Finite-size gap criteria for a 5-state chain with a matrix-product ground state

On an infinite chain with the states |0⟩, |1⟩, |2⟩, |3⟩, |4⟩, Ω has amplitudes ⋯A(s₁)A(s₂)⋯, where
A(0) = [[1,0,0], [0,1,0], [0,0,1]]
A(1) = [[0,0,0], [0,0,1], [0,0,0]]
A(2) = [[0,0,0], [1,0,0], [0,−1,0]]
A(3) = [[0,1,0], [0,0,−1], [0,0,0]]
A(4) = [[0,0,0], [1,0,0], [0,0,0]]
In H = Σhᵢ, each h projects 2 adjacent sites on the kernel of their density matrix in Ω. Bound the bulk gap Δ.

All bounds are rounded outwards (lower ones down, upper ones up). The percentage width comes from the printed bounds, as does the factor after “at least”, which is rounded down.

The entries of A(s₁)A(s₂) give the 2-site states that occur in Ω:
(1,1): |00⟩ + |32⟩ + |34⟩
(1,2): |03⟩ + |30⟩
(1,3): |31⟩ − |33⟩
(2,1): |02⟩ + |04⟩ + |20⟩ + |40⟩
(2,2): |00⟩ − |12⟩ + |23⟩ + |32⟩ + |43⟩
(2,3): |01⟩ − |03⟩ + |10⟩ − |30⟩
(3,1): −|22⟩ − |24⟩
(3,2): −|02⟩ − |20⟩
(3,3): |00⟩ − |21⟩ + |23⟩
They span 9 of 25 dimensions. Products of length 2 span all 3×3 matrices and 3 sites have exactly 9 zero-energy states. So on any longer stretch those differ only by their end indices, and Ω is the infinite chain's only one. The range of h is the orthogonal complement, spanned by these orthogonal vectors (squared norms in brackets):
φ₁ = |11⟩ (1); φ₂ = |13⟩ (1); φ₃ = |14⟩ (1); φ₄ = |41⟩ (1); φ₅ = |42⟩ (1); φ₆ = |44⟩ (1)
φ₇ = |12⟩ + |43⟩ (2); φ₈ = |00⟩ + |21⟩ − |32⟩ (3); φ₉ = |12⟩ + |21⟩ + |23⟩ + |32⟩ − |34⟩ − |43⟩ (6); φ₁₀ = 2|00⟩ − |21⟩ − 3|23⟩ + |32⟩ − 3|34⟩ (24)
φ₁₁ = |01⟩ − |10⟩ (2)
φ₁₂ = |02⟩ − |20⟩ (2)
φ₁₃ = |03⟩ − |30⟩ (2)
φ₁₄ = |04⟩ − |40⟩ (2)
φ₁₅ = |22⟩ − |24⟩ (2)
φ₁₆ = |31⟩ + |33⟩ (2)

H² is H plus anticommutators, and only those of overlapping terms can be negative. Projectors obey {h₁,h₂} ≥ −c(h₁ + h₂), where c² is the largest eigenvalue x < 1 of h₁h₂. Its distinct blocks with such an x above 0, with the inner products of the unnormalized vectors:
On the 19 states connected to |000⟩ h₁ and h₂ have ranks 10 and 10; (4x − 1)⁵(x − 1)⁴ = 0; x = 1/4
On the 26 states connected to |001⟩ h₁ and h₂ have ranks 16 and 16; (18x − 1)(2x − 1)(x − 1)⁸(36864x⁴ − 55424x³ + 29440x² − 6360x + 441) = 0; x = 0.547
φ₁|0⟩, φ₁₁|1⟩ against |0⟩φ₁, |1⟩φ₁₁: [[0,−1], [1,−1]]; (4x − 1)(x − 1) = 0; x = 1/4
φ₁₂|2⟩, φ₁₂|4⟩, φ₁₅|0⟩ against |2⟩φ₁₂, |2⟩φ₁₄, |0⟩φ₁₅: [[−1,0,1], [0,−1,−1], [−1,1,0]]; (4x − 1)²(x − 1) = 0; x = 1/4
φ₁₅|2⟩, φ₁₅|4⟩ against |2⟩φ₅, |2⟩φ₆, |2⟩φ₁₅: [[−1,0,1], [0,−1,−1]]; (2x − 1)(x − 1) = 0; x = 1/2
So c ≤ 0.74: H² ≥ (1 − 2c)H has coefficient −0.48 and fails.

Finite-size criteria. Let εₘ be the least nonzero level of m consecutive terms. Here ε₄ ≥ 0.1450, so for weights wⱼ the translates of (Σwⱼhⱼ)² sum to at least ε₄(Σwⱼ)²H/4, by Cauchy–Schwarz. That sum counts the products of terms n apart with weight qₙ = Σwⱼwⱼ₊ₙ. Compared with q₁H², it lacks only products of commuting terms, which are ≥ 0, and h² = h bounds its excess.
Knabe's flat weights: w = (1, 1, 1, 1), q = (4, 3, 2, 1), so 3H² + H ≥ (4²/4)·0.1450H, which is empty unless ε₄ > 1/4.
Gosset and Mozgunov's j(m + 1 − j): w = (2, 3, 3, 2), q = (26, 21, 12, 4), so 21H² + 5H ≥ (10²/4)·0.1450H, which is empty unless ε₄ > 1/5.

The transfer map E(X) = ΣA(s)XA(s)ᵀ is [[1,1,0], [2,1,2], [0,1,1]] on X₁₁,X₂₂,X₃₃, [[1,−1], [−1,1]] on X₁₂,X₂₃ (likewise transposed) and 1 on X₁₃ (likewise transposed). From (x + 1)x²(x − 1)³(x − 2)²(x − 3) = 0 its top eigenvalue is λ = 3, with left eigenvector L = diag(1, 1, 1) and right R = diag(1, 2, 1). The next in modulus is 2, so the correlation length is 2.47.

Upper bound. Superpose, with phases zˣ = e^(ikx), the states in which site x has B in place of A, where B(0) = 2e₁₂ − 3e₂₃, B(1) = 0, B(2) = 4e₂₂ + e₃₃, B(3) = −e₁₃, B(4) = 2e₂₂ in matrix units eᵢⱼ. A term of H feels only the copies with B under it, and each φ with N ≠ 0 contributes:
φ | N = ⟨φ|BA + zAB⟩ | tr(N†LNR)/‖φ‖²
φ₄ | 2e₂₃ | 4
φ₅ | 2e₂₁ | 4
φ₆ | 2e₂₁ | 4
φ₇ | −2e₂₃ | 2
φ₈ | (1−2z)e₁₂ + (1−2z)e₂₃ | 5 − 4 cos k
φ₉ | (1+2z)e₁₂ + 2e₂₃ | 7/3 + (4/3) cos k
φ₁₀ | (5+2z)e₁₂ + (2−4z)e₂₃ | 13/4 + cos k
φ₁₁ | 2e₁₃ | 2
φ₁₂ | 2e₁₁ + (−1+2z)e₂₂ + (−1−2z)e₃₃ | 19/2 − 2 cos k
φ₁₃ | (−1+2z)e₁₃ | 5/2 − 2 cos k
φ₁₄ | 2e₁₁ − 2e₂₂ | 6
φ₁₅ | (−1−2z)e₃₂ | 5 + 4 cos k
The sum 595/12 − (5/3) cos k, over λ²tr(LR) = 36, is the energy per site: 575/432 at k = 0. Copies 0,1,2,3 sites apart overlap by 59/12, 95/36, 52/27, 104/81, and the Fourier sum of all overlaps is the squared norm per site, 87/4. So Δ ≤ 0.0612. The single mode Σₓe^(ikx)(Oₓ − ⟨O⟩)Ω with O = |2⟩⟨0| and k = 0 gives 233/720. Optimizing B on 1, 2, 3 sites (36, 180, 900 parameters, 7 s) gives Δ ≤ 0.0610, 0.0593, 0.0592 at k = 0.

The lower bounds from each length follow, but no length makes a finite-size criterion positive. A semidefinite program also finds a γ for which H² − γH splits into positive m-term pieces and positive distant products, so Δ ≥ γ.
m | largest matrix | εₘ ≥ | unknowns in the program | γ | seconds
2 | 26 | 0.2603 | 22 | fails (≈ −0.36) | 0.07
3 | 137 | 0.1785 | 840 | 0.0423 | 1
4 | 554 | 0.1450 | – | not run | 0.6

So 0.0423 ≤ Δ ≤ 0.0592, a width of 29% of the upper bound. The level ε₄ exceeds Δ by a factor of at least 2.4.

Multiplying A(3) by t and rebuilding h gives these brackets, from γ on 3 terms and B on 2 sites:
t | correlation length | Δ
1/3 | 2.08 | 0.00925 to 0.0573
1/2 | 2.29 | 0.0372 to 0.0568
1 | 2.47 | 0.0423 to 0.0593
2 | 2.33 | 0.0130 to 0.0330
3 | 2.61 | 0 to 0.0202